Two-electron density-matrix bounds for nitrilimine (HCNNH), (8e, 7o)

The model geometry is C1, with these bond lengths in Å: C–N1 1.19; N1–N2 1.23; C–H1 1.06; N2–H2 1.00. Angles: C–N1–N2 180°, H1–C–N1 136°, H2–N2–N1 115°. Dihedral: H1–C–N2–H2 −98°. H is the Coulomb Hamiltonian of 8 electrons in the 7 natural orbitals of a singlet CASSCF/cc-pVDZ solution, with 7 inner orbitals kept full. This finite model is defined by its integrals in double precision, and its lower bounds say nothing about the continuum.

Orbitals (main atomic weights):
1: σ(C–H1); H1 1s 41%, C 2p 31%
2: π(C–N1, N1–N2); N1 2p 58%, N2 2p 30%
3: π(C–N1); N1 2p 51%, C 2p 42%
4: nonbonding; C 2p 48%, N2 2p 39%
5: π*(C–N1, N1–N2); N1 2p 37%, N2 2p 28%, C 2p 23%
6: π*(C–N1); C 2p 57%, N1 2p 36%
7: σ*(C–H1); H1 1s 53%, C 2p 26%

The determinant Φ with occupations |2222000⟩ lies at −147.7948 hartree. E is H's lowest singlet eigenvalue, in millihartree (mEh) from there, and −E will be called the correlation energy. How closely does each positivity condition bound E, and what does it forbid?

Energy bounds are rounded outwards (lower ones down, upper ones up). The gaps and percentages that follow come from the printed numbers, and are rounded down where marked ≥.

⟨H⟩ is linear in the one- and two-electron density matrices (the moments), so its minimum under conditions that every state obeys is a lower bound, here certified in interval arithmetic. The minimizing moments are called the optimum. With annihilators a, occupations n = a†a and their total N, ⟨B†B⟩ ≥ 0 for any linear combination B of monomials aa (D), a†a† (Q) or a†a (G). For aaa (T1) or a†aa (T2), the three-electron terms cancel in ⟨B†B + BB†⟩ ≥ 0. The moments are spin-invariant, and obey the sum rules ⟨X(N − 8)⟩ = ⟨XS_z⟩ = 0 for X = 1 or a†a. So the 8 electrons form 10 singlet and 18 triplet pairs, and the 6 holes 6 and 9. The 665 distinct moments fill blocks of these sizes.
operators | size
D, Q, spin 0 | 28
D, Q, spin 1 | 21
G, spin 0 | 49
G, spin 1 | 49
T1, spin 1/2 | 112
T1, spin 3/2 | 35
T2, spin 1/2 | 343
T2, spin 3/2 | 147

H couples Φ by V = 145 mEh to a function with occupations |2220200⟩ that lies Δ = 584 above it, so those two alone reach about Δ/2 − √(V² + Δ²/4) = −34. Full CI (490 singlet functions) gives a state Ψ with the leading weights |2222000⟩ 0.903, |2220200⟩ 0.034, |2202020⟩ 0.018, |2211110⟩ 0.016, |2022200⟩ 0.0058, |2112110⟩ 0.0057 and occupations 1.982, 1.978, 1.933, 1.906, 0.114, 0.070, 0.016. Ψ proves E ≤ −110.978 and is numerically exact, so a lower bound's gap to that is its own slack. Among cheaper upper bounds, CISD (91 functions) gives −102.9, CISDT (255 functions) gives −105.5 and CISDTQ (420 functions) gives −110.855.

In the ladder, Pauli caps each spin orbital at one electron. An eigenvalue is the least value of a condition's mean square over B with coefficients of norm 1, and the last column has those below −10⁻⁵ of the next two conditions, at each optimum.
conditions | E ≥ | gap | gap over −E | seconds | eigenvalues
D | −4463 | 4352.022 | 3922% | 0.5 | Q −3.0, G −12
D+Pauli | −2941 | 2830.022 | 2550% | 0.4 | Q −1.0, G −5.4
DQ | −438 | 327.022 | 295% | 0.4 | G −0.91, T1 −0.31
DG | −141.7 | 30.722 | 28% | 0.6 | Q −0.070, T1 −0.067
DQG | −122.78 | 11.802 | 11% | 0.8 | T1 −0.0092, T2 −0.014
DQG+T1 | −115.39 | 4.412 | 4.0% | 1.3 | T2 −0.0033
DQG+T2 | −111.751 | 0.773 | 0.70% | 6.6 | –
DQG+T1+T2 | −111.751 | 0.773 | 0.70% | 7.5 | –

D alone lets orbital 1 [σ(C–H1)] hold 3.86 electrons, and Pauli closes 35% of the D gap.

The D+Pauli optimum violates Q, for example on orbital 1 [σ(C–H1)]. For B = a†₁↑a†₁↓, B†B = (1−n₁↑)(1−n₁↓) = 1 − n₁↑ − n₁↓ + n₁↑n₁↓ has the mean 0.007 in Ψ, but −0.982 in that optimum. In all, Q closes 88% of the D+Pauli gap. Imposing this inequality alone gives E ≥ −2544, or 16% of the gain from Q.

The DQ optimum violates G, for example on orbitals 3 [π(C–N1)], 4 [nonbonding], 5 [π*(C–N1, N1–N2)] and 6 [π*(C–N1)]. Take B₁ = a†₅↑a₄↑, B₂ = a†₅↓a₄↓ and B₃ = a†₃↑a₆↑.
rounded mean of | Ψ | DQ
B₁†B₁ = n₄↑(1−n₅↑) = n₄↑ − n₄↑n₅↑ | 0.941 | 0.771
B₂†B₂ = n₄↓(1−n₅↓) = n₄↓ − n₄↓n₅↓ | 0.941 | 0.771
B₃†B₃ = (1−n₃↑)n₆↑ = n₆↑ − n₃↑n₆↑ | 0.032 | 0.129
B₁†B₂ = a†₄↑a₅↑a†₅↓a₄↓ = −a†₄↑a†₅↓a₅↑a₄↓ | 0.007 | 0.008
B₁†B₃ = a†₄↑a₅↑a†₃↑a₆↑ = −a†₃↑a†₄↑a₆↑a₅↑ | 0.044 | 0.339
B₂†B₃ = a†₄↓a₅↓a†₃↑a₆↑ = −a†₃↑a†₄↓a₆↑a₅↓ | 0.073 | 0.325
For B = B₁ + B₂ − 2B₃, the last column gives ⟨B†B⟩ = 0.771 + 0.771 + 4×0.129 + 2×0.008 − 4×0.339 − 4×0.325 = −0.582, against 1.556 in Ψ. In all, G closes 96% of the DQ gap. Imposing this 3×3 block alone gives E ≥ −429, or 2.9% of the gain from G. All of G on these 4 orbitals gives E ≥ −349, or 28% of that gain.

The DG optimum violates Q, for example on orbitals 2 [π(C–N1, N1–N2)], 4 [nonbonding] and 5 [π*(C–N1, N1–N2)]. Take B₁ = a†₅↑a†₅↓, B₂ = a†₄↑a†₄↓ and B₃ = a†₂↑a†₂↓.
rounded mean of | Ψ | DG
B₁†B₁ = (1−n₅↑)(1−n₅↓) = 1 − n₅↑ − n₅↓ + n₅↑n₅↓ | 0.930 | 0.919
B₂†B₂ = (1−n₄↑)(1−n₄↓) = 1 − n₄↑ − n₄↓ + n₄↑n₄↓ | 0.037 | 0.041
B₃†B₃ = (1−n₂↑)(1−n₂↓) = 1 − n₂↑ − n₂↓ + n₂↑n₂↓ | 0.007 | 0.015
B₁†B₂ = a₅↓a₅↑a†₄↑a†₄↓ = a†₄↑a†₄↓a₅↓a₅↑ | −0.181 | −0.207
B₁†B₃ = a₅↓a₅↑a†₂↑a†₂↓ = a†₂↑a†₂↓a₅↓a₅↑ | −0.075 | −0.133
B₂†B₃ = a₄↓a₄↑a†₂↑a†₂↓ = a†₂↑a†₂↓a₄↓a₄↑ | 0.014 | −0.006
For B = B₁ + 2B₂ + 2B₃, the last column gives ⟨B†B⟩ = 0.919 + 4×0.041 + 4×0.015 − 4×0.207 − 4×0.133 − 8×0.006 = −0.265, against 0.194 in Ψ. In all, Q closes 62% of the DG gap. Imposing this 3×3 block alone gives E ≥ −138.2, or 18% of the gain from Q. All of Q on these 3 orbitals gives E ≥ −133.9, or 41% of that gain.

The DQG optimum violates T1, for example on orbitals 2 [π(C–N1, N1–N2)], 4 [nonbonding] and 5 [π*(C–N1, N1–N2)]. Take B₁ = a₄↑a₂↓a₂↑ and B₂ = a₅↓a₅↑a₄↑ (braces are anticommutators).
rounded mean of | Ψ | DQG
{B₁†, B₁} = n₂↑n₂↓n₄↑ + (1−n₂↑)(1−n₂↓)(1−n₄↑) = 1 − n₂↑ − n₂↓ − n₄↑ + n₂↑n₂↓ + n₂↑n₄↑ + n₂↓n₄↑ | 0.9389 | 0.9370
{B₂†, B₂} = n₄↑n₅↑n₅↓ + (1−n₄↑)(1−n₅↑)(1−n₅↓) | 0.0087 | 0.0053
{B₁†, B₂} = [n₄↑ + (1−n₄↑)]a†₂↑a†₂↓a₅↓a₅↑ = a†₂↑a†₂↓a₅↓a₅↑ | −0.0745 | −0.0841
In the last column the cross term's size exceeds the Cauchy–Schwarz limit √(0.9370×0.0053) = 0.0705. For B = B₁ + 9B₂, ⟨B†B + BB†⟩ = 0.9370 + 81×0.0053 − 18×0.0841 = −0.1475, against 0.3026 in Ψ. In all, T1 closes 63% of the DQG gap. Imposing this 2×2 block alone gives E ≥ −122.68, or 1.4% of the gain from T1. All of T1 on these 3 orbitals gives E ≥ −122.53, or 3.4% of that gain.

The DQG optimum violates T2, for example on orbitals 3 [π(C–N1)], 5 [π*(C–N1, N1–N2)] and 6 [π*(C–N1)]. Take B₁ = a†₅↓a₆↑a₃↓ and B₂ = a†₅↑a₆↑a₃↑.
rounded mean of | Ψ | DQG
{B₁†, B₁} = n₃↓(1−n₅↓)n₆↑ + (1−n₃↓)n₅↓(1−n₆↑) = n₅↓ − n₃↓n₅↓ + n₃↓n₆↑ − n₅↓n₆↑ | 0.0088 | 0.0047
{B₂†, B₂} = n₃↑(1−n₅↑)n₆↑ + (1−n₃↑)n₅↑(1−n₆↑) | 0.0045 | 0.0021
{B₁†, B₂} = −[n₆↑ + (1−n₆↑)]a†₃↓a†₅↑a₅↓a₃↑ = −a†₃↓a†₅↑a₅↓a₃↑ | −0.0032 | −0.0054
In the last column the cross term's size exceeds the Cauchy–Schwarz limit √(0.0047×0.0021) = 0.0031. For B = B₁ + B₂, ⟨B†B + BB†⟩ = 0.0047 + 0.0021 − 2×0.0054 = −0.0040, against 0.0069 in Ψ. In all, T2 closes 93% of the DQG gap. Imposing this 2×2 block alone gives E ≥ −122.74, or 0.4% of the gain from T2. All of T2 on these 3 orbitals gives E ≥ −122.68, or 0.9% of that gain.

The DQG+T1 optimum violates T2, for example on orbitals 2 [π(C–N1, N1–N2)], 3 [π(C–N1)], 4 [nonbonding], 5 [π*(C–N1, N1–N2)] and 6 [π*(C–N1)]. Take B₁ = a†₅↓a₅↑a₃↑, B₂ = a†₄↓a₄↑a₃↑, B₃ = a†₆↓a₆↑a₃↑ and B₄ = a†₂↓a₃↑a₂↑.
rounded mean of | Ψ | DQG+T1
{B₁†, B₁} = n₃↑n₅↑(1−n₅↓) + (1−n₃↑)(1−n₅↑)n₅↓ = n₅↓ + n₃↑n₅↑ − n₃↑n₅↓ − n₅↑n₅↓ | 0.01556 | 0.01672
{B₂†, B₂} = n₃↑n₄↑(1−n₄↓) + (1−n₃↑)(1−n₄↑)n₄↓ | 0.00561 | 0.00527
{B₃†, B₃} = n₃↑n₆↑(1−n₆↓) + (1−n₃↑)(1−n₆↑)n₆↓ | 0.00293 | 0.00297
{B₄†, B₄} = n₂↑(1−n₂↓)n₃↑ + (1−n₂↑)n₂↓(1−n₃↑) | 0.00298 | 0.00211
{B₁†, B₂} = [n₃↑ + (1−n₃↑)]a†₄↓a†₅↑a₅↓a₄↑ = a†₄↓a†₅↑a₅↓a₄↑ | −0.00679 | −0.00753
{B₁†, B₃} = [n₃↑ + (1−n₃↑)]a†₅↑a†₆↓a₆↑a₅↓ = a†₅↑a†₆↓a₆↑a₅↓ | −0.00549 | −0.00610
{B₁†, B₄} = −[n₃↑ + (1−n₃↑)]a†₂↓a†₅↑a₅↓a₂↑ = −a†₂↓a†₅↑a₅↓a₂↑ | 0.00258 | 0.00278
{B₂†, B₃} = [n₃↑ + (1−n₃↑)]a†₄↑a†₆↓a₆↑a₄↓ = a†₄↑a†₆↓a₆↑a₄↓ | 0.00246 | 0.00305
{B₂†, B₄} = −[n₃↑ + (1−n₃↑)]a†₂↓a†₄↑a₄↓a₂↑ = −a†₂↓a†₄↑a₄↓a₂↑ | 0.00085 | 0.00041
{B₃†, B₄} = −[n₃↑ + (1−n₃↑)]a†₂↓a†₆↑a₆↓a₂↑ = −a†₂↓a†₆↑a₆↓a₂↑ | −0.00089 | −0.00139
For B = B₁ + 3B₂ − 2B₃ − 3B₄, the last column gives ⟨B†B + BB†⟩ = 0.01672 + 9×0.00527 + 4×0.00297 + 9×0.00211 − 6×0.00753 + 4×0.00610 − 6×0.00278 − 12×0.00305 − 18×0.00041 − 12×0.00139 = −0.00310, against 0.01483 in Ψ. In all, T2 closes 82% of the DQG+T1 gap. Imposing this 4×4 block alone gains next to nothing. All of T2 on these 5 orbitals gives E ≥ −115.20, or 5.2% of the gain from T2.

The optima's moments, here and above, are uncertified. In this selection, n with no arrow counts both spins, and S is an orbital's spin.
rounded mean of | Ψ | DQG+T1+T2 | DQG+T1 | DQG | DQ
n₁ | 1.982 | 1.982 | 1.980 | 1.977 | 1.813
n₂ | 1.978 | 1.978 | 1.975 | 1.972 | 1.764
n₃ | 1.933 | 1.931 | 1.927 | 1.922 | 1.741
n₄ | 1.906 | 1.904 | 1.899 | 1.895 | 1.638
n₅ | 0.114 | 0.116 | 0.121 | 0.124 | 0.436
n₆ | 0.070 | 0.072 | 0.079 | 0.089 | 0.368
n₇ | 0.016 | 0.017 | 0.018 | 0.021 | 0.240
a†₅↑a†₅↓a₄↓a₄↑ | −0.181 | −0.182 | −0.187 | −0.195 | −0.333
a†₆↑a†₆↓a₃↓a₃↑ | −0.138 | −0.139 | −0.144 | −0.147 | −0.314
a†₅↑a†₅↓a₂↓a₂↑ | −0.075 | −0.075 | −0.080 | −0.084 | −0.105
S₃·S₆ | −0.015 | −0.014 | −0.017 | −0.016 | −0.006
S₄·S₅ | −0.010 | −0.010 | −0.011 | −0.009 | −0.011

So −111.751 ≤ E ≤ −110.978. CISD provably holds at least 102.9/122.78 ≥ 83.8% of the correlation energy by DQG, and 102.9/111.751 ≥ 92.0% by DQG+T1+T2.